LiHe⁴⁺ at a bond length of 1.5 in a trap: finding a lower bound with a short, complete proof

An electron moves around two fixed nuclei on the z axis: A, of charge 3, at z = −0.75, and B, of charge 2, at z = 0.75. Its distances are a from A, b from B and r from the origin. A harmonic trap of frequency 2.5 is centred on the origin. E is the ground-state energy. In atomic units, without the constant Coulomb energy between A and B,
  H = −∇²/2 + V, with V = −3/a − 2/b + 25r²/8.
A large variational calculation gives a computed E, which guides the searches but is not used in the proofs. The task is to prove a lower bound without a basis set, and to find an upper bound.

Use the prolate spheroidal coordinates λ = 2(a + b)/3 and μ = 2(a − b)/3, and let p = λ² − μ², so that λ ≥ 1, −1 ≤ μ ≤ 1 and V = 225(−1 + λ² + μ²)/128 − 20λ/(3p) + 4μ/(3p). The lowest state is unique and has no nodes, so it is a function of λ and μ. With Δ = ∇²,
  |∇λ|² = 16(λ² − 1)/(9p), |∇μ|² = 16(1 − μ²)/(9p), ∇λ·∇μ = 0, Δλ = 32λ/(9p), Δμ = −32μ/(9p).

The local energy of φ = exp(−S) is
  W = Hφ/φ = V + ΔS/2 − |∇S|²/2.
For any state ψ of this form, integration by parts gives ⟨ψ|H − W|ψ⟩ = ∫|∇ψ − ψ∇φ/φ|²/2 ≥ 0, so E ≥ inf W (Barta's inequality). Here S must be finite inside the region. It may have cusps, but no kink across a surface, which would add a delta function to W. To be checked by hand, the proof must be short, so allow at most 20 terms in the numerator of W minus a constant, as one fraction in λ and μ. Limits are for ε → 0⁺. Proved bounds are rounded outwards.

A beam search adds simple terms to S one at a time, within that limit, with constants sized from the variational calculation. At each step it keeps up to three forms of S, judged by their gap to the computed E and the length of the numerator, and in all it tries about 110. The steps below retrace the start of the winning form, and show in hindsight that all but the last fall short of the final bound. Each new term is compared with others that are picked afterwards, from those that do clearly worse, or from the best few of those that are too long for the search.

Start with S = αλ + βμ, for which
  W = −8α²(λ² − 1)/(9p) − 8β²(1 − μ²)/(9p) + 225(−1 + λ² + μ²)/128 + 4(4α − 15)λ/(9p) + 4(3 − 4β)μ/(9p).
A search over simple configurations finds a few that bound inf W from above.
  At λ = 1, μ = ε − 1 (at A), εW tends to C₁ = 8α/9 + 8β/9 − 4, which must not be negative.
  At λ = 1.2, μ = 1 (on the axis, 0.15 from B), W is W₁ = −8α²/9 + 160α/33 − 400β/99 − 13327/1056.
So inf W ≤ W₁ + 50C₁/11 = −8α²/9 + 80α/9 − 2957/96 = −2471/288 − 8(α − 5)²/9. Whatever the coefficients, that is at most −8.5.

Some candidates for a term γf, with all the coefficients optimized (computed):
  f | terms in the numerator | best γ | inf W
  μ²/(3 + λ) | 28 | −2.5 | −4.4
  1/(2 + μ) | 24 | −2.9 | −5.4
  μ² | 8 | −0.59 | −4.4
  μ⁴/λ | 16 | −0.41 | −5.2
Another candidate within the limit, ln(4 − μ), does better at this step. But the winning form has f = μ², for which Δf = 32(1 − 3μ²)/(9p), so that S = αλ + βμ + γμ² and
  W = 16γ(1 − μ²)/(9p) − 8α²(λ² − 1)/(9p) + 225(−1 + λ² + μ²)/128 + 4(4α − 15)λ/(9p) + 4(3 − 4β)μ/(9p) − 32γμ²/(9p) − 8(1 − μ²)(β + 2γμ)²/(9p).
A search over simple configurations finds a few that bound inf W from above.
  At λ = 1.2, μ = −1 (on the axis, 0.15 from A), W is W₁ = −8α²/9 + 160α/33 + 400β/99 − 800γ/99 − 19727/1056.
  At λ = 1.2, μ = −0.5 (0.53 from A), W is W₂ = −352α²/1071 − 200β²/357 + 400βγ/357 − 200γ²/357 + 640α/357 + 800β/1071 + 400γ/1071 − 1109503/182784.
So inf W ≤ 33W₁/152 + 119W₂/152 = −77α²/171 − 25β²/57 + 50βγ/57 − 25γ²/57 + 140α/57 + 250β/171 − 250γ/171 − 2056399/233472, which is concave. Whatever the coefficients, that is at most −4.24.

Some candidates for a term δf, with all the coefficients optimized (computed):
  f | terms in the numerator | best δ | inf W
  μ⁴ | 11 | 0.035 | −4.36
  1/λ | 11 | 0.65 | −4.09
  1/(2 + λ + μ) | 45 | 1.6 | −4.28
  λμ | 12 | no gain (meaning under about 1% of what is left to gain)
  λ² | 9 | 0.50 | −3.93
The winning form has f = λ², for which Δf = 32(3λ² − 1)/(9p), so that S = αλ + βμ + γμ² + δλ².
The winning form has two more terms, μ³ and μ⁴, which raise inf W to about −3.781 (computed). But no short proof is found beyond this step, so stop here.
This step's optimum has α ≈ 1.70, β ≈ 0.759, γ ≈ −0.531 and δ ≈ 0.499. To leave room to round the coefficients, aim for E ≥ −3.95. No short proof of that is found, so settle for E ≥ −4.

Round the coefficients to fractions one at a time, optimizing the rest again. Repeat with larger denominators, and keep the shortest proof found. With S = 1.7λ + 0.75μ − 0.55μ² + 0.5λ²,
  p(V + 4) = −20λ/3 + 287λ²/128 + 225λ⁴/128 + 4μ/3 − 287μ²/128 − 225μ⁴/128
  pΔS/2 = −8/9 + 136λ/45 + 8λ²/3 − 44/45 − 4μ/3 + 44μ²/15
  p|∇S|²/2 = 8(1.7 + λ)²(λ² − 1)/9 + 8(1 − μ²)(0.75 − 1.1μ)²/9
The variables separate, as p(W + 4) = F + G with
  F = 42/25 − 28λ/45 + 30997λ²/9600 − 136λ³/45 + 1001λ⁴/1152
  G = −133/90 + 22μ/15 + 3329μ²/28800 − 22μ³/15 − 19649μ⁴/28800
Numerically, F is lowest near λ = 1.00, at 2.133, and G near μ = −0.74, at −2.110. As p > 0, it is enough to prove F ≥ 2.12 and G ≥ −2.12.
Clearing the denominators of F,
  N = 28800(F − 2.12) = −12672 − 17920λ + 92991λ² − 87040λ³ + 25025λ⁴
Put λ = 1 + w, with w ≥ 0. Then
  N = 384 + 7042w − 17979w² + 13060w³ + 25025w⁴
Rounding each coefficient down gives N ≥ 20Q, where
  Q = 19 + 350w − 900w² + 650w³ + 1250w⁴
    Its terms come closest to cancelling near w = 0.48, so try simple squares, including some that are small there, and choose among them by linear programming:
    = 100w(1 − 2w)²(3 + 2w) + 19 + 50w + 100w² + 250w³ + 450w⁴
Clearing the denominators of G,
  M = 28800(2.12 + G) = 18496 + 42240μ + 3329μ² − 42240μ³ − 19649μ⁴
Put μ = 2v − 1, with 0 ≤ v ≤ 1. Then
  M = 2176 − 25084v + 48620v² + 290848v³ − 314384v⁴ = 4000v(1 − 7v)²(1 − v) + 2100(1 − 7v)²(1 − v²) + 4v²(1 − v)(1509 + 3871v) + 76 + 316v + 1784v²
In the final forms, every term is a product of squares and of factors that are nonnegative in the allowed ranges, so W ≥ −4 everywhere, and E ≥ −4.

For an upper bound, try ψ = P exp(−S), with S = αλ and P a polynomial. With the parameters optimized (computed), a constant polynomial gives −2.967. Add up to three more terms, one at a time, for as long as each closes at least 5% of the gap to the computed E and leaves the working short.
For the first of them, 11 candidates are tried. The best, and a few of those that do clearly worse, would give:
  λ²: −2.995
  λμ: −3.326
  λ: −2.994
  μ: −3.374
Keep μ.
The other 10 are tried for the next term, and are listed in the same way:
  (1 − μ²)(λ² − 1): −3.402
  μ⁴: −3.625
  μ²: −3.661
Keep μ².
The other nine are tried for the next term, and are listed in the same way:
  λ²μ²: −3.662
  (1 − μ²)(λ² − 1): −3.661
  μ³: −3.711
  μ⁴: −3.668
Keep μ³.

Take S = 3λ and P = 4 − 5μ + 6μ² − 3μ³. By the variational principle E ≤ ⟨WP² + |∇P|²/2⟩/⟨P²⟩, where ⟨X⟩ is the mean of X with weight exp(−2S). Here
  W = V + ΔS/2 − |∇S|²/2 = 8/p − 225/128 − 4λ/(3p) + 4μ/(3p) − 8λ²/p + 225λ²/128 + 225μ²/128
  P² = 16 − 40μ + 73μ² − 84μ³ + 66μ⁴ − 36μ⁵ + 9μ⁶
  |∇P|²/2 = 8(25 − 120μ + 209μ² − 96μ³ − 153μ⁴ + 216μ⁵ − 81μ⁶)/(9p)
The volume element is proportional to λ² − μ², with μ from −1 to 1 and λ from 1 to ∞. Every integrand is then a polynomial times exp(−kλ), and the integrals Aₙ of λⁿ exp(−kλ) obey Aₙ = A₀ + nAₙ₋₁/k.
With the exact means, ⟨P²⟩ ≈ 43.366 and ⟨WP² + |∇P|²/2⟩ ≈ −160.80, which proves E ≤ −3.707.

Together, −4 ≤ E ≤ −3.707, a window of 0.293.